From density inequalities to an energy bound: Ir³³⁺

Ir³³⁺ (ruthenium-like iridium) has 44 electrons and a fixed nucleus, with H = Σᵢ(−½∇ᵢ² − 77/rᵢ) + W (continuum, nonrelativistic, atomic units), where W sums 1/rᵢⱼ over 946 pairs. A state with density ρ has kinetic energy T ≥ K∫ρ^(5/3) with K = 2.235 (Lieb–Thirring, with Frank, Hundertmark, Jex and Nam's constant), and ⟨W⟩ ≥ D(ρ) − C∫ρ^(4/3) with C = 1.68 (Lieb–Oxford), where D is the Hartree energy. Use them to bound Ir³³⁺'s lowest energy E.

Bounds are rounded outwards (lower ones down, upper ones up). Gaps and percentages come from the printed numbers.

The Hartree–Fock determinant [Kr] 4d⁸ ³F gives E ≤ −16224. It has T = 16224 against K∫ρ^(5/3) = 11998, and a repulsion 274 below its Hartree energy against the allowance C∫ρ^(4/3) = 594 (ρ spherically averaged). So Lieb–Thirring gives away 4226, or 26% of T, and Lieb–Oxford 320.

Without W, Lieb–Thirring gives E ≥ −1.471 × 77² × 44^(1/3) ≥ −30791, where the exact shells give −77²(2/2 + 8/8 + 18/18 + 16/32) ≥ −20752. To keep W, use D(ρ) ≥ ∫Vρ − D(σ), which drops D(ρ − σ) ≥ 0. Here σ is a sum of Gaussians of charges q and radii a, with the potential V = Σq erf(r/a)/r. Then E ≥ 44μ − D(σ) + ∫min[Kρ^(5/3) − Cρ^(4/3) − (77/r − V + μ)ρ], minimized over ρ at each point. With (q, a) = (0.62, 0.0051), (3.6, 0.024), (13, 0.075), (27, 0.21) and μ = −64, E ≥ −25060. That is still 4308 below the bare shells.

Instead, apply Lieb–Thirring only to a share ε of T, just to tame the concave term, and keep the rest exact. As f(ρ) = εKρ^(5/3) − Cρ^(4/3) ≥ −C²ρ/(4εK), that costs about εT + 44C²/(4εK) = 16224ε + 13.9/ε, which suggests ε ≈ 0.029. The full bound is best at ε = 0.029, which leaves 44 electrons in h = −0.4855∇² − 77/r + V − C²/(0.116K), a shift of about 10.9. Then (q, a) = (1.2, 0.011), (5, 0.044), (16.1, 0.12), (22, 0.34) gives D(σ) ≤ 4307.53 (the unrounded sum of self-energies near 52.2, 227, 862, 568 and cross terms near 149, 181, 87.6, 711, 362, 1108) and, per electron, the lower bounds 1s² −2651.84, 2s² −483.13, 2p⁶ −465.24, 3s² −154.51, 3p⁶ −146.35, 3d¹⁰ −131.14, 4s² −71.25, 4p⁶ −67.76, 4d⁸ −61.48, so E ≥ −12600.80 − 4307.53 ≥ −16909.

A better line under f is a tangent to its convex envelope g, taken at the local value of σ: f(ρ) ≥ g(σ) + g′(σ)(ρ − σ). For ε = 0.04, g = f above ρ = (C/(2εK))³ = 830, where the determinant has about 12 electrons. Now h = −0.48∇² − 77/r + V + g′(σ), with (q, a) = (0.15, 0.0057), (1.2, 0.013), (5.1, 0.046), (15.5, 0.12), (22.2, 0.33). The tables give its terms at a few radii (adding V's parts as rounded), and then its filled levels beside the unscreened ones.

r | σ | V | g′(σ)
0.01 | 71700 | 15 + 87 + 123 + 145 + 76 = 446 | 164
0.02 | 18700 | 7 + 58 + 118 + 144 + 76 = 403 | 45.5
0.05 | 4350 | 3 + 24 + 89 + 138 + 75 = 329 | 3.14
0.1 | 989 | 1 + 12 + 51 + 118 + 74 = 256 | −7.53
0.2 | 177 | 0.7 + 6.0 + 25.5 + 76.1 + 67.6 = 175.9 | −7.89
0.5 | 11.2 | 0.3 + 2.4 + 10.2 + 31.0 + 43.0 = 86.9 | −7.89
1 | 0.0114 | 0.1 + 1.2 + 5.1 + 15.5 + 22.2 = 44.1 | −7.89

subshell | electrons | −77²/(1.92n²) | determinant's orbital energy | level ≥
1s | 2 | −3088 | −2614 | −2574.16
2s | 2 | −772 | −479 | −474.71
2p | 6 | −772 | −461 | −459.30
3s | 2 | −343 | −149 | −151.05
3p | 6 | −343 | −141 | −143.67
3d | 10 | −343 | −126 | −129.63
4s | 2 | −193 | −63.7 | −68.41
4p | 6 | −193 | −59.9 | −65.15
4d | 8 | −193 | −53.3 | −59.13

With D(σ) ≤ 4324.64 (the unrounded sum of self-energies near 1.57, 44.2, 226, 799, 596 and cross terms near 14.3, 18.6, 21.8, 11.4, 144, 174, 91.0, 694, 383, 1106) and ∫[σg′(σ) − g(σ)] ≤ 161.29, E ≥ −12314.72 − 4324.64 − 161.29 ≥ −16801. Other shares, with σ refitted, give:

ε | constant shift: E ≥ | tangent: E ≥ | gain
0.01 | −17503 | −17502 | 1
0.02 | −16973 | −16942 | 31
0.08 | −17514 | −16916 | 598
0.2 | −20011 | −17474 | 2537

Evaluating each step in the determinant splits the gap (uncertified):

step | constant, ε = 0.029 | tangent, ε = 0.04
Lieb–Oxford | 320 | 320
Lieb–Thirring on εT | 123 | 169
replacing f by a line | 232 | 81
D(ρ − σ) | 1 | 1
the rest (orbital relaxation, mesh and rounding) | 9 | 6

The pointwise, constant and tangent bounds miss the determinant by 54%, 4.2% and 3.6% of its energy. In the last, Lieb–Oxford causes 55% of the gap. The bound −16801 closes 87% of the bare shells' gap. Onsager's smearing, which needs no share of T, gives the best bound, E ≥ −16483. The pointwise, constant and tangent bounds took 0.4, 0.9 and 5 seconds, but the constant one started from the σ of Onsager's bound, which took 3.